Certified correlations of a spin-½ Heisenberg strip with three sites, one square and one pendant spin per cell

Each cell n ∈ ℤ has spins aₙ, bₙ and cₙ of length ½ (ħ = 1), and

H = Σₙ [aₙ·bₙ + 0.5 (aₙ·cₙ + cₙ·aₙ₊₂ + cₙ·cₙ₊₁)].

Bound the mean of O = aₙ·bₙ, averaged over n, in every ground state, and then other correlations.

Bounds, including those on probabilities, are rounded outwards (lower ones down, upper ones up). Widths and probabilities come from the printed bounds.

The spectrum of O runs from −0.75 to 0.25. A matrix-product state of bond dimension χ = 48 has energy at most U = −1.0643 per cell. A ground state of H is a trial state for H + tΣₙO, so if that operator's energy is at least L(t), then t⟨O⟩ ≥ L(t) − U.

For t = 2, that operator is the sum of the translates of

K = 0.1 a₂·b₂ + 2.9 a₃·b₃ + 0.1 a₂·c₂ + 0.4 a₃·c₃ + 0.5 c₁·a₃ + 0.25 c₁·c₂ + 0.25 c₂·c₃.

The sectors of K begin at −2.5422 for total spin ½, −2.452 for 3/2, −2.039 for 5/2 and 1.125 for 7/2. So ⟨O⟩ ≥ (−2.543 + 1.0643)/2 ≥ −0.740.

For t = −0.5, take

K = 0.5 a₃·b₃ + 0.2 a₂·c₂ + 0.3 a₃·c₃ + 0.5 c₁·a₃ + 0.3 c₁·c₂ + 0.2 c₂·c₃.

The cluster also holds b₂, which this operator leaves free but the sectors count. The sectors of K begin at −0.8294 for total spin ½, −0.8294 for 3/2, −0.417 for 5/2 and 0.5 for 7/2. So ⟨O⟩ ≤ (−0.830 + 1.0643)/(−0.5) ≤ −0.468.

Averaged over translations, any state's density matrix on the consecutive sites a₁, b₁, c₁, a₂, b₂, c₂, a₃, b₃, c₃, a₄, b₄ (written a₁…b₄) has equal marginals on its first and last eight spins. Minimizing the energy over all such matrices, at round values of t picked with hindsight from the optimization below, gives:

t | L(t) | ⟨O⟩
−1 | −0.581 | ≤ −0.483
−0.5 | −0.774 | ≤ −0.580
−0.2 | −0.9599 | ≤ −0.522
1 | −1.805 | ≥ −0.741
2 | −2.538 | ≥ −0.737
5 | −4.770 | ≥ −0.742

With t optimized for each side, and shown rounded, the interval closes as follows. Each row rests on separate certificates, which are not printed. At infinite t, H drops out, which leaves a bound on O alone, such as an end of its spectrum. Widths are fractions of the operator's spectral range.

best cluster tried of each length, by L(0) | L(0) | best t (lower, upper) | ⟨O⟩ | width | time
c₁…a₃ | −1.247 | ∞, −0.724 | −0.75 to −0.301 | 45% | 0.03 s
b₁…a₃ | −1.247 | ∞, −0.724 | −0.75 to −0.301 | 45% | 0.04 s
c₁…c₃ | −1.117 | 2.2, −0.53 | −0.739 to −0.488 | 25% | 0.07 s
c₁…a₄ | −1.104 | 2.0, −0.548 | −0.738 to −0.549 | 19% | 0.1 s
b₁…a₄ | −1.097 | 1.9, −0.51 | −0.738 to −0.575 | 16% | 0.2 s
a₁…a₄ | −1.095 | 1.8, −0.492 | −0.737 to −0.579 | 16% | 0.5 s
a₁…b₄ | −1.094 | 1.75, −0.488 | −0.737 to −0.582 | 16% | 2 s

Without any U, a₁…b₄ allows −0.75 to 0.25; with U = −0.62499 (χ = 1), −0.75 to −0.044; with U = −0.962 (χ = 2), −0.75 to −0.422; with U = −1.049 (χ = 4), −0.744 to −0.553; with U = −1.06069 (χ = 8), −0.739 to −0.575.

The same method bounds other means. The last two columns, from the density matrix that gives L(0) and from the trial state, are uncertified.

operator | spectral range | proved on a₁…b₄ | width | at L(0) | trial state
aₙ·bₙ | 1 | −0.737 to −0.582 | 16% | −0.682 | −0.678
aₙ·cₙ | 1 | −0.328 to −0.062 | 27% | −0.193 | −0.188
cₙ·cₙ₊₁ | 1 | −0.488 to −0.354 | 13% | −0.439 | −0.396
bₙ·cₙ | 1 | 0.064 to 0.222 | 16% | 0.159 | 0.153
cₙ·aₙ₊₁ | 1 | 0.056 to 0.211 | 16% | 0.148 | 0.138
bₙ·aₙ₊₁ | 1 | −0.045 to 0.167 | 21% | 0.073 | 0.060
cₙ·bₙ₊₁ | 1 | −0.299 to −0.048 | 25% | −0.175 | −0.155
aₙ·aₙ₊₁ | 1 | −0.179 to 0.047 | 23% | −0.062 | −0.052
bₙ·bₙ₊₁ | 1 | −0.228 to 0.041 | 27% | −0.090 | −0.071

These averages over n have consequences. The spins aₙ and bₙ are entangled for at least some n, as −0.582 < −0.25, the limit for separable states, and form a singlet with mean probability 83.2 to 98.7%. The spins cₙ and cₙ₊₁ are entangled for at least some n, as −0.354 < −0.25, and form a singlet with mean probability 60.4 to 73.8%. The signs of ⟨bₙ·aₙ₊₁⟩, ⟨aₙ·aₙ₊₁⟩ and ⟨bₙ·bₙ₊₁⟩ stay open.